22 + 10 unequal charges on the sphere S² with the long-range repulsion −r

32 classical particles lie on the unit sphere in ℝ³: 22 of kind A with charge q = 1 and 10 of kind B with charge q = 10. A pair at chord distance r has the energy qq′ times −r. Enclose the lowest total energy E₀.

Bounds are rounded outwards (lower ones down, upper ones up). Unless stated otherwise, gaps come from the printed bounds, and shares of the gap are rounded so that they add up.

With t = x·y = 1 − r²/2, two unit charges have f(t) = −(2 − 2t)^(1/2). The zonal polynomials of S² are P₁ = t, P₂ = (3t² − 1)/2, P₃ = (5t³ − 3t)/2, P₄ = (35t⁴ − 30t² + 3)/8, … By the addition theorem, Σ_ij z_i z_j P_k(t_ij) ≥ 0 for any weights z.

First take z = q. Then any h = Σ c_k P_k ≤ f with c₁, c₂, … ≥ 0 gives E₀ ≥ [14884c₀ − 1022h(1)]/2, as Σq = 122 and Σq² = 1022. That is the Delsarte–Yudin problem for M = 7442/511 ≈ 14.564 equal particles. If their low multipoles vanished, a particle's partners would have Σ t^j = M⟨t^j⟩ − 1, with the uniform average ⟨t^j⟩, that is −1, 3.8545, −1, 1.9127, −1, 1.0805, … The best h of degree m touches f at the nodes t of their Gauss or Radau rule, with weights w, and proves 511 Σ w f. The table uses the unrounded t and w.
m | t (w) | f(t) | lower bound
1 | −0.074 (13.56) | −1.465 | −10157
2 | −1 (3.33), 0.227 (10.24) | −2.000, −1.243 | −9903.0
3 | −0.623 (6.51), 0.434 (7.05) | −1.802, −1.064 | −9830.6
4 | −1 (1.37), −0.391 (6.49), 0.511 (5.7) | −2.000, −1.668, −0.9889 | −9816.3
5 | −0.843 (2.89), −0.237 (5.58), 0.541 (5.1) | −1.920, −1.573, −0.9585 | −9813.34

A single h touches f at the same t for all pairs, whatever their charges. Instead give pairs of the kinds a and b their own h_ab = c_ab + Σ G_k[a, b] P_k ≤ f. If the matrices G_k are positive semidefinite, each multipole term T_k = ½ Σ_ij q_i q_j G_k[a_i, a_j] P_k(t_ij) is nonnegative, and E is a constant plus Σ_pairs qq′(f − h_ab) + Σ T_k. A certificate of degree 4, checked in interval arithmetic, is
h_AA = −1.34311 + 0.7904 P₁ + 0.1735 P₂ + 0.0734 P₃ + 0.0332 P₄
h_AB = −1.34241 + 0.7789 P₁ + 0.1591 P₂ + 0.0536 P₃ + 0.0158 P₄
h_BB = −1.34561 + 0.7676 P₁ + 0.1459 P₂ + 0.0411 P₃ + 0.0084 P₄
The G_k pass an exact positivity test, with determinants 2.6×10⁻⁵, 8.4×10⁻⁷, 0.00014, 2.9×10⁻⁵. The constant is qq′c_ab for each pair, less ½q² Σ_k G_k[a, a] for each particle:
E₀ ≥ 231 × (−1.34311) + 2200 × (−1.34241) + 4500 × (−1.34561) − 11 × 1.0705 − 500 × 0.963 = −9812.08091.

Semidefinite programs give the best certificates. The middle columns are the dual optimum's nearest shell with at least 0.05 partners, as t (partners), and are uncertified.
degree | A around A | A around B | B around B | lower bound | seconds
1 | 0.055 (21) | −0.022 (22) | −0.105 (9) | −10155 | 0.09
2 | 0.409 (17.61) | 0.299 (16.11) | 0.178 (6.88) | −9900.3 | 0.1
4 | 0.776 (14.33) | 0.601 (7.17) | 0.42 (4.4) | −9811.75 | 0.2
7 | 0.894 (8.93) | 0.656 (5.35) | 0.431 (4.32) | −9805.75 | 0.4
10 | 0.93 (6.94) | 0.677 (3.37) | 0.447 (4.28) | −9804.446 | 0.5
16 | 0.951 (4.4) | 0.685 (3.01) | 0.449 (4.26) | −9804.195 | 0.96
24 | 0.952 (4.2) | 0.689 (2.95) | 0.449 (4.27) | −9804.187 | 1.7

The best of 800 numerical descents (point group Cs) has its nearest pairs in these ranges (up to four in a row).
pairs | t (partners) | energy of all such pairs
A around A | 0.97 to 0.05 (19.18), −0.02 to −0.17 (1.36), −0.26 to −0.28 (0.36), −0.47 (0.09) | −186.498
A around B | 0.73 to 0.68 (2.4), 0.53 to 0.39 (2.4), 0.29 to 0.18 (3), 0.07 to −0.09 (2.2) | −3214.857
B around B | 0.46 to 0.44 (4.2), −0.43 to −0.45 (4), −1 (0.8) | −6402.654
So −9804.187 ≤ E₀ ≤ −9804.009. Relative to the correlation energy (the 562.7 saved over random positions), the gap is 1.7% with a single h of degree 5, and with matrices 62% at degree 1, 17% at 2, 1.4% at 4, 0.31% at 7, 0.078% at 10, 0.033% at 16 and 0.032% at 24.

From unrounded values, the last gap comes from f − h on AA pairs (20%), T₁₀ (14%), f − h on AB pairs (14%), T₁₁ (10%) and other terms, each no larger (42% in all). In the degree-24 certificate, the top eigenvectors of G₁, G₂, …, times the charges, weight a B 9.82, 8.91, 7.25, 4.89, 2.07, 0.01 times as much as an A, against the charge ratio 10.